Onsager's bound for Rn¹⁵⁺

In atomic units and in the continuum, 71 electrons around a fixed charge 86 have H = Σ (pᵢ²/2 − 86/rᵢ) + Σ 1/rᵢⱼ, with 2485 pairs. Bound the lowest energy E.

Final and intermediate bounds are rounded outwards (lower ones down, upper ones up), with their coefficients rounded in the safe direction. Gaps and percentages come from the printed numbers.

1. Bare shells. The repulsion is positive and can be dropped. The levels −3698/n², with 2n² places each, fill as 2, 8, 18, 32, 11, so E ≥ −3698·(2 + 8/4 + 18/9 + 32/16 + 11/25) ≥ −31220.

2. Screened shells. Let v = δ/(e^(δr) − 1). Lowering the centrifugal 1/r² to v² + δv makes −86v solvable (Eckart), with levels −(86/n − nδ/2)²/2 for all ℓ < n. Once n²δ ≥ 172 a level counts as 0, which is higher. Their filled sum is at least
S = −(86 − δ/2)² − 4(43 − δ)² − 9(86/3 − 3δ/2)² − 16(43/2 − 2δ)² = −29584 + 2580δ − 177δ²/2, if δ ≥ 6.88, which unbinds n = 5 and leaves 11 of the 71 at zero energy.
A cloud with potential Q(1/r − v) turns p²/2 − 86/r into Q/86 of the screened operator plus 1 − Q/86 of the bare one, and each is filled separately.

3. Onsager's inequality. The kernel (1 − e^(−μr))/r < 1/r is positive definite, and completing its square about a potential u(r)/r with u(0) = 0 gives Σ 1/rᵢⱼ ≥ Σ u(rᵢ)/rᵢ − ½∫(u′² + u″²/μ²)dr − 71μ/2. For u = Q(1 − rv) the integral term is Q²(δ + δ³/(5μ²))(15 − π²)/36, and (15 − π²)/36 < 1/7. The best μ/δ is near (4Q²/2485)^(1/3). Here and below, the rows show the best Q from a scan of integers, and a few others.
Q = 35, μ = 1.3δ: E ≥ (35/86)S − (51/86)·31220 − (1225/7 + 1225/(35·1.3²) + 71·1.3/2)δ ≥ −30560 + 808.1δ − 36.02δ², at least −26030 for δ = 11.
Q = 53, μ = 1.7δ: E ≥ (53/86)S − (33/86)·31220 − (2809/7 + 2809/(35·1.7²) + 71·1.7/2)δ ≥ −30220 + 1100δ − 54.55δ², at least −24680 for δ = 10.
Q = 71, μ = 2δ: E ≥ (71/86)S − (15/86)·31220 − (5041/7 + 5041/(35·2²) + 71·2/2)δ ≥ −29870 + 1302δ − 73.07δ², at least −24080 for δ = 8.9.
Q = 79, μ = 2.2δ: E ≥ (79/86)S − (7/86)·31220 − (6241/7 + 6241/(35·2.2²) + 71·2.2/2)δ ≥ −29720 + 1363δ − 81.30δ², at least −24010 for δ = 8.4.

4. A trial state. For this bound, take the filling 1s² 2p⁶ 2s² 3d¹⁰ 3s² 3p⁶ 4f¹⁴ 4s² 4p⁶ 4d¹⁰ 5g¹¹, which needn't be the atom's own. Average over determinants and drop exchange. By Newton's theorem each pair repels by at most ⟨1/r⟩ of its later member, so each subshell sees a point charge Z* and can be hydrogenic. Within a nodeless one there is a further factor 1 − C(4n, 2n)/16ⁿ, at most 5/8 for 1s, 0.73 for 2p, 0.78 for 3d, 0.81 for 4f and 0.83 for 5g. Some combination of hydrogenic 3d and 4d is orthogonal to the 3d already chosen, and serves as 4d with energy at most −Z*²/32; likewise for 2s, 3s, 3p, 4s and 4p.
1s²: Z* = 86 − 5/16 = 85.6875, energy −2·85.6875²/2 ≤ −7342
2p⁶: Z* = 86 − 2 − 2.5·0.73 = 82.175, energy −6·82.175²/8 ≤ −5064
2s²: Z* = 86 − 8 − 0.5 = 77.5, energy −2·77.5²/8 ≤ −1501
3d¹⁰: Z* = 86 − 10 − 4.5·0.78 = 72.49, energy −10·72.49²/18 ≤ −2919
3s²: Z* = 86 − 20 − 0.5 = 65.5, energy −2·65.5²/18 ≤ −476
3p⁶: Z* = 86 − 22 − 2.5 = 61.5, energy −6·61.5²/18 ≤ −1260
4f¹⁴: Z* = 86 − 28 − 6.5·0.81 = 52.735, energy −14·52.735²/32 ≤ −1216
4s²: Z* = 86 − 42 − 0.5 = 43.5, energy −2·43.5²/32 ≤ −118
4p⁶: Z* = 86 − 44 − 2.5 = 39.5, energy −6·39.5²/32 ≤ −292
4d¹⁰: Z* = 86 − 50 − 4.5 = 31.5, energy −10·31.5²/32 ≤ −310
5g¹¹: Z* = 86 − 60 − 5·0.83 = 21.85, energy −11·21.85²/50 ≤ −105
The sum is −20603, and rounding up, E ≤ −20600.

Result: −24010 ≤ E ≤ −20600. Relative to the trial state's total binding, 20600, the gaps are 51.6% (no repulsion) and 16.6% (Onsager). Screening with Q = 79 closes 67.9% of the first gap.

Uncertified slack: at Q = 79 and δ = 8.4 the true one-particle levels are 1s² −3374, 2s² −625, 2p⁶ −620, 3s² −152, 3p⁶ −147, 3d¹⁰ −137, 4s² −27, 4p⁶ −24, 4d¹⁰ −16, 5s² −5.1, 5p⁶ −4.1, 4f¹⁴ −3.9, 5d³ −2.6. They sum to about −14729, against (79/86)S − (7/86)·31220 ≈ −15545, so step 2 loses 816. A numerical mean field with exchange gives −21796, which is 1196 below the trial bound. That leaves 1398 of the gap 3410 to Onsager's step and that estimate's own error.

Rescaling step 1 shows that a state with kinetic energy T has a nuclear attraction of at most 2√(31220T). In the state of energy E, T = −E ≥ 20600 by the virial theorem, and the repulsion is the attraction less 2T. That falls with T here, so ⟨Σ 1/rᵢⱼ⟩ ≤ 2√(31220·20600) − 2·20600 ≤ 9530.

Second case. Onsager's bound for U²¹⁺. 71 electrons around a fixed charge 92 have H = Σ (pᵢ²/2 − 92/rᵢ) + Σ 1/rᵢⱼ, with 2485 pairs.

1. Bare shells. The levels −4232/n², with 2n² places each, fill as 2, 8, 18, 32, 11, so E ≥ −4232·(2 + 8/4 + 18/9 + 32/16 + 11/25) ≥ −35720.

2. Screened shells. Their filled sum is at least
S = −(92 − δ/2)² − 4(46 − δ)² − 9(92/3 − 3δ/2)² − 16(23 − 2δ)² = −33856 + 2760δ − 177δ²/2, if δ ≥ 7.36, which unbinds n = 5 and leaves 11 of the 71 at zero energy.

3. Onsager's inequality. The kernel (1 − e^(−μr))/r < 1/r is positive definite, and completing its square about a potential u(r)/r with u(0) = 0 gives Σ 1/rᵢⱼ ≥ Σ u(rᵢ)/rᵢ − ½∫(u′² + u″²/μ²)dr − 71μ/2. The best μ/δ is near (4Q²/2485)^(1/3).
Q = 35, μ = 1.3δ: E ≥ (35/92)S − (57/92)·35720 − (1225/7 + 1225/(35·1.3²) + 71·1.3/2)δ ≥ −35020 + 808.1δ − 33.67δ², at least −30180 for δ = 12.
Q = 53, μ = 1.7δ: E ≥ (53/92)S − (39/92)·35720 − (2809/7 + 2809/(35·1.7²) + 71·1.7/2)δ ≥ −34650 + 1100δ − 50.99δ², at least −28720 for δ = 11.
Q = 71, μ = 2δ: E ≥ (71/92)S − (21/92)·35720 − (5041/7 + 5041/(35·2²) + 71·2/2)δ ≥ −34290 + 1302δ − 68.30δ², at least −28090 for δ = 9.5.
Q = 79, μ = 2.2δ: E ≥ (79/92)S − (13/92)·35720 − (6241/7 + 6241/(35·2.2²) + 71·2.2/2)δ ≥ −34120 + 1363δ − 76.00δ², at least −28010 for δ = 9.

4. A trial state.
1s²: Z* = 92 − 5/16 = 91.6875, energy −2·91.6875²/2 ≤ −8406
2p⁶: Z* = 92 − 2 − 2.5·0.73 = 88.175, energy −6·88.175²/8 ≤ −5831
2s²: Z* = 92 − 8 − 0.5 = 83.5, energy −2·83.5²/8 ≤ −1743
3d¹⁰: Z* = 92 − 10 − 4.5·0.78 = 78.49, energy −10·78.49²/18 ≤ −3422
3s²: Z* = 92 − 20 − 0.5 = 71.5, energy −2·71.5²/18 ≤ −568
3p⁶: Z* = 92 − 22 − 2.5 = 67.5, energy −6·67.5²/18 ≤ −1518
4f¹⁴: Z* = 92 − 28 − 6.5·0.81 = 58.735, energy −14·58.735²/32 ≤ −1509
4s²: Z* = 92 − 42 − 0.5 = 49.5, energy −2·49.5²/32 ≤ −153
4p⁶: Z* = 92 − 44 − 2.5 = 45.5, energy −6·45.5²/32 ≤ −388
4d¹⁰: Z* = 92 − 50 − 4.5 = 37.5, energy −10·37.5²/32 ≤ −439
5g¹¹: Z* = 92 − 60 − 5·0.83 = 27.85, energy −11·27.85²/50 ≤ −170
The sum is −24147, and rounding up, E ≤ −24140.

Result: −28010 ≤ E ≤ −24140. Relative to the trial state's total binding, 24140, the gaps are 48.0% (no repulsion) and 16.0% (Onsager). Screening with Q = 79 closes 66.6% of the first gap.

Uncertified slack: at Q = 79 and δ = 9 the true one-particle levels are 1s² −3885, 2s² −737, 2p⁶ −732, 3s² −192, 3p⁶ −187, 3d¹⁰ −176, 4s² −45, 4p⁶ −41, 4d¹⁰ −33, 4f¹⁴ −19, 5s² −13, 5p⁶ −11, 5d³ −8.4. They sum to about −17951, against (79/92)S − (13/92)·35720 ≈ −18945, so step 2 loses 994. A numerical mean field with exchange gives −25510, which is 1370 below the trial bound. That leaves 1506 of the gap 3870 to Onsager's step and that estimate's own error.

Rescaling step 1 shows that a state with kinetic energy T has a nuclear attraction of at most 2√(35720T). In the state of energy E, T = −E ≥ 24140 by the virial theorem, and the repulsion is the attraction less 2T. That falls with T here, so ⟨Σ 1/rᵢⱼ⟩ ≤ 2√(35720·24140) − 2·24140 ≤ 10500.